Stretching zero-point energy of singlet HGeCl

Consider the 2 bonds of singlet HGeCl, leaving out all other motion: 1 is Ge–Cl (2.207 Å, a = 1.45 Å⁻¹); 2 is Ge–H (1.605 Å, a = 1.43 Å⁻¹). With Δrᵢ a bond's extension and aᵢ its Morse parameter, let xᵢ = aᵢΔrᵢ ∈ ℝ, pᵢ = −i∂/∂xᵢ and yᵢ = 1 − exp(−xᵢ). Wilson's kinetic matrix and B3LYP/def2-TZVPP force constants, rounded and without couplings under 0.4%, give symmetric matrices g and f. In cm⁻¹, H = p·gp + y·fy, with

p·gp = 1.49p₁² + 34.7p₂² − 0.065p₁p₂,
y·fy = 25200y₁² + 25100y₂² + 930y₁y₂.

Bound its lowest eigenvalue E. All claims are about this model, not about experiment.

Bounds, including any figure marked "at least" or "at most", are rounded outwards (lower ones down, upper ones up); within lower bounds, ε and d·η/2 are rounded up, and the bonds' energies down, while the full N is shrunk slightly. The percentages below come from the printed numbers.

Uncoupled, each bond would be a Morse oscillator with energy √(gᵢᵢfᵢᵢ) − gᵢᵢ/4, in all 193.40056 + 924.58274 = 1117.98330. Since |2gᵢⱼpᵢpⱼ| ≤ ε(gᵢᵢpᵢ² + gⱼⱼpⱼ²) for ε = |gᵢⱼ|/√(gᵢᵢgⱼⱼ), and likewise for f, paying for the cross terms leaves the shares (0.995, 0.995) of the gᵢᵢ and (0.981, 0.981) of the fᵢᵢ. So E ≥ 191.07 + 913.4 = 1104.47, and with one quantum in bond 1 the next level is at least 1484.39.

Completing a square with any vector field F(x) gives p·gp ≥ div F − F·g⁻¹F. Take F = N(y − η) for a matrix N with diagonal d, so that div F = Σdᵢ(1 − yᵢ), and put η = f⁻¹d/2. What remains is a quadratic form, and

E ≥ tr N − d·η/2 whenever f − Nᵀg⁻¹N ⪰ 0.

For N = diag(190.8, 930.2) that matrix has the pivots 767, 0.804, and E ≥ 1121 − 8.92. The choice N = √(gf) makes the matrix vanish. Its trace is half the sum of the harmonic frequencies 387.5, 1866.5, which before their rounding is at least 1126.988321. It has d = (193.74, 933.25) and η = (0.00350, 0.0185), whose unrounded values give d·η/2 ≤ 8.983840. A rounded version that passes the test exactly is N = [193.73, −0.11; 13.59, 933.23], which gives 1117.976.

From above, take the product of exp(−bᵢ(1 − mᵢ)xᵢ + bᵢyᵢ), with b = (130, 26.9) and means ⟨y⟩ = m = (0.0035, 0.0185). Its energy is 554.5918 (kinetic) + 554.4956 (variances) + 8.9594 (m·fm). Ritz's method multiplies it by polynomials in y. Each distance below is to the best opposite bound, 1118.004566 or 1118.004567, relative to the anharmonic correction 8.983840.

method | bound | distance | time
N diagonal | ≥ 1112.08 | 66% | 20 ms
N full (4 entries) | ≥ 1118.004481 | 0.00096% | 2 ms
degree 0 (1 function) | ≤ 1118.047 | 0.47% | 10 ms
degree 2 (6 functions) | ≤ 1118.00517 | 0.0067% | 10 ms
degree 4 (15 functions) | ≤ 1118.004568 | 2.2×10⁻⁵% | 10 ms
degree 6 (28 functions) | ≤ 1118.004567 | 1.1×10⁻⁵% | 10 ms

Temple's inequality, with the variance 5.740×10⁻⁵ at degree 6 and the next level's bound 1484.39, gives E ≥ 1118.004566. That beats the full N. So 1118.004566 ≤ E ≤ 1118.004567 for singlet HGeCl, and the uncoupled value is too low by at least 0.021.

Relative to the diagonal, bonds 1 and 2 are coupled by −0.005 in g and 0.018 in f, and their y's have correlation −0.009 in the Ritz state. Ignoring it costs at most 6.0 from below (N diagonal) and at most 0.043 from above (a product).

For other masses, recalculate the full N, and the Ritz value at degree 6 with b and m adapted to the new g. A deuteron on bond 2 makes g₂₂ = 17.61 and 853.83687 ≤ E ≤ 853.83697.

Gaps and ratios use the printed bounds unless stated. Intermediate decimals and uncertified values are each rounded from full precision. The final lower bound is from Temple's inequality. The rounded N that is printed proves less.